Intermediate Hamiltonians for the cut-off Coulomb potential

In the continuum in three dimensions, H = −½∇² + V(r) in atomic units, with V(r) = −1/(r + 20). Bound the lowest level E with ℓ = 0 and with ℓ = 1, by splitting off a solvable Coulomb Hamiltonian H₀ and projecting the rest on N functions. Errors, in brackets, are relative to the binding energy.

Bounds are rounded outwards (lower ones down, upper ones up), and the Sturmians' κ and Z in the safe direction. Errors come from the printed numbers; those marked "under" are worst cases, rounded up.

Write H = H₀ + W with W > 0. By Cauchy–Schwarz, W ≥ Σ|i⟩(B⁻¹)ᵢⱼ⟨j| for any N functions, where Bᵢⱼ = ⟨i|1/W|j⟩. Bazley takes H₀'s lowest eigenstates, so the levels are bounded below by those of an N×N matrix, but capped at the first level of H₀ that is left out. Ritz's upper bound uses ⟨i|W|j⟩ in place of B⁻¹. Integrals and eigenvalues are enclosed in interval arithmetic, and errors are measured from the middle of a validated node count's interval. The tables give that matrix's lowest eigenvalue, the cap, and the resulting bounds.

For ℓ = 0, −0.0256699378 < E < −0.0256699377, and the next level is between −0.016185 and −0.016184. The base potential −1/r leaves W = 20/(r(20 + r)), with 1/W = r + 0.05r². H₀'s levels begin −0.5, −1/8 and −1/18, and its first two reduced radial functions are r e^(−r) and (1 − r/2)r e^(−r/2). In the first, ⟨1/W⟩ = 1.65, whose inverse 0.606061 replaces ⟨W⟩ ≈ 0.953416. For N = 2, with normalized functions, B ≈ [[1.65000, −0.707689], [−0.707689, 8.10000]] and B⁻¹ ≈ [[0.629656, 0.0550124], [0.0550124, 0.128263]].
N | matrix's lowest | cap | lower | Ritz | lower, next level
1 | 0.1061 | −1/8 | −0.1250 (387%) | 0.454 (1870%) | −0.125 (672%)
2 | −0.01733 | −1/18 | −0.0556 (117%) | −0.0079 (69%) | −0.0556 (244%)
3 | −0.0257156 | −1/32 | −0.0313 (22%) | −0.02484 (3.2%) | −0.0313 (93%)
4 | −0.025866 | −0.02 | −0.02587 (0.78%) | −0.02555 (0.47%) | −0.0200 (24%)
6 | −0.025865 | −1/98 | −0.02587 (0.78%) | −0.02555 (0.47%) | −0.01629 (0.65%)
The cap sets the lower bound on E at N = 1, 2 and 3.

The deeper base −1.5/r, tuned for N = 6, has the levels −9/8, −9/32 and −1/8. In its lowest state, ⟨1/W⟩ ≈ 0.6954997, whose inverse 1.43782 replaces ⟨W⟩ ≈ 2.20235. For N = 2, with normalized functions, B ≈ [[0.695500, −0.276197], [−0.276197, 3.04844]] and B⁻¹ ≈ [[1.49148, 0.135132], [0.135132, 0.340280]].
N | matrix's lowest | cap | lower | Ritz | lower, next level
1 | 0.3128 | −9/32 | −0.282 (999%) | 1.08 (4310%) | −0.282 (1640%)
2 | 0.00808 | −1/8 | −0.1250 (387%) | 0.0283 (210%) | −0.125 (672%)
3 | −0.02195 | −9/128 | −0.0704 (174%) | −0.0191 (26%) | −0.0704 (335%)
4 | −0.0256143 | −0.045 | −0.0450 (75%) | −0.02520 (1.8%) | −0.0450 (178%)
6 | −0.025792 | −9/392 | −0.02580 (0.51%) | −0.025593 (0.30%) | −0.0230 (42%)
The cap sets the lower bound on E at N = 1, 2, 3 and 4.

Bound Coulomb states are not complete, but the Sturmians Sₙ, which are r e^(−κr) times Laguerre polynomials orthonormal in the weight 1/r, are. With a base −Z/r, they make H₀ + ½κ² diagonal, with entries κ(n + 1) − Z for n = 0, 1, …. Projecting W on Sₙ/r then proves E ≥ −½κ² if that diagonal plus B⁻¹ is positive, and no omitted entry is negative. Any Z ≥ 1 keeps W positive, and Z is taken about as large as the omitted entries allow. The Ritz column uses its own κ, at which −½κ² is its result, with a safety margin of 0.00002%. For N = 1, κ = 0.5 and Z = 1 give the entries −0.5 and 0, and B⁻¹ ≈ 0.909091 lifts the first to 0.41. For N = 2, κ = 0.334 and Z = 1 give the entries −0.666, −0.332 and 0.002. Then B ≈ [[1.149701, −0.1058543], [−0.1058543, 1.299401]], and the sum [[0.210365, 0.0713921], [0.0713921, 0.443401]] has determinant 0.088.
N | κ | Z | lower | Sturmian Ritz | time
1 | 0.5 | 1 | −0.1250 (387%) | −0.0182 (29%) | 50 ms
2 | 0.334 | 1 | −0.0558 (117%) | −0.02481 (3.3%) | 0.2 s
3 | 0.25 | 1 | −0.0313 (22%) | −0.025639 (0.12%) | 0.3 s
4 | 0.2265830448 | 1.13 | −0.02566993810 (1.4×10⁻⁶%) | −0.025669873 (0.00025%) | 0.7 s
From below, four Sturmians beat the best result with six bound states.

For ℓ = 1, −0.0188462207 < E < −0.0188462206, and the next level is between −0.01289637 and −0.01289635. With the base −1/r, H₀'s levels begin −1/8, −1/18 and −1/32, and its first two reduced radial functions are r²e^(−r/2) and (1 − r/6)r²e^(−r/3). In the first, ⟨1/W⟩ = 6.5, whose inverse 0.153846 replaces ⟨W⟩ ≈ 0.209697. For N = 2, with normalized functions, B ≈ [[6.50000, −3.04349], [−3.04349, 21.5000]] and B⁻¹ ≈ [[0.164767, 0.0233241], [0.0233241, 0.0498133]].
N | matrix's lowest | cap | lower | Ritz | lower, next level
1 | 0.02885 | −1/18 | −0.0556 (195%) | 0.085 (551%) | −0.0556 (331%)
2 | −0.01557 | −1/32 | −0.0313 (66%) | −0.0119 (37%) | −0.0313 (143%)
3 | −0.0188301 | −0.02 | −0.0200 (6.1%) | −0.01866 (0.99%) | −0.0200 (55%)
4 | −0.01884888 | −1/72 | −0.0188489 (0.014%) | −0.0188436 (0.014%) | −0.01389 (7.7%)
6 | −0.01884822 | −1/128 | −0.0188483 (0.011%) | −0.0188446 (0.0086%) | −0.0128991 (0.021%)
The cap sets the lower bound on E at N = 1, 2 and 3.

The deeper base −1.5/r, tuned for N = 6, has the levels −9/32, −1/8 and −9/128. In its lowest state, ⟨1/W⟩ ≈ 2.497337, whose inverse 0.400427 replaces ⟨W⟩ ≈ 0.519475. For N = 2, with normalized functions, B ≈ [[2.497337, −1.007220], [−1.007220, 7.071171]] and B⁻¹ ≈ [[0.424833, 0.0605133], [0.0605133, 0.150039]].
N | matrix's lowest | cap | lower | Ritz | lower, next level
1 | 0.1192 | −1/8 | −0.125 (563%) | 0.239 (1370%) | −0.125 (869%)
2 | −0.00039 | −9/128 | −0.0704 (274%) | 0.0084 (145%) | −0.0704 (446%)
3 | −0.01649 | −0.045 | −0.0450 (139%) | −0.0151 (20%) | −0.0450 (249%)
4 | −0.018731 | −1/32 | −0.0313 (66%) | −0.01860 (1.3%) | −0.0313 (143%)
6 | −0.018846631 | −9/512 | −0.01884664 (0.0022%) | −0.01884579 (0.0023%) | −0.0176 (36%)
The cap sets the lower bound on E at N = 1, 2, 3 and 4.

With Sturmians, the entries are κ(n + 2) − Z. For N = 1, κ = 0.334 and Z = 1 give the entries −0.332 and 0.002, and B⁻¹ ≈ 0.769585 lifts the first to 0.44. For N = 2, κ = 0.25 and Z = 1 give the entries −0.5, −0.25 and 0. Then B ≈ [[1.40000, −0.200000], [−0.200000, 1.60000]], and the sum [[0.227273, 0.0909091], [0.0909091, 0.386364]] has determinant 0.080.
N | κ | Z | lower | Sturmian Ritz | time
1 | 0.334 | 1 | −0.0558 (196%) | −0.0149 (21%) | 60 ms
2 | 0.25 | 1 | −0.0313 (66%) | −0.01841 (2.3%) | 0.1 s
3 | 0.2 | 1 | −0.0200 (6.1%) | −0.018834 (0.065%) | 0.2 s
4 | 0.1941454129 | 1.16 | −0.01884622068 (under 5×10⁻⁷%) | −0.0188462133 (0.000039%) | 0.7 s
From below, four Sturmians beat the best result with six bound states.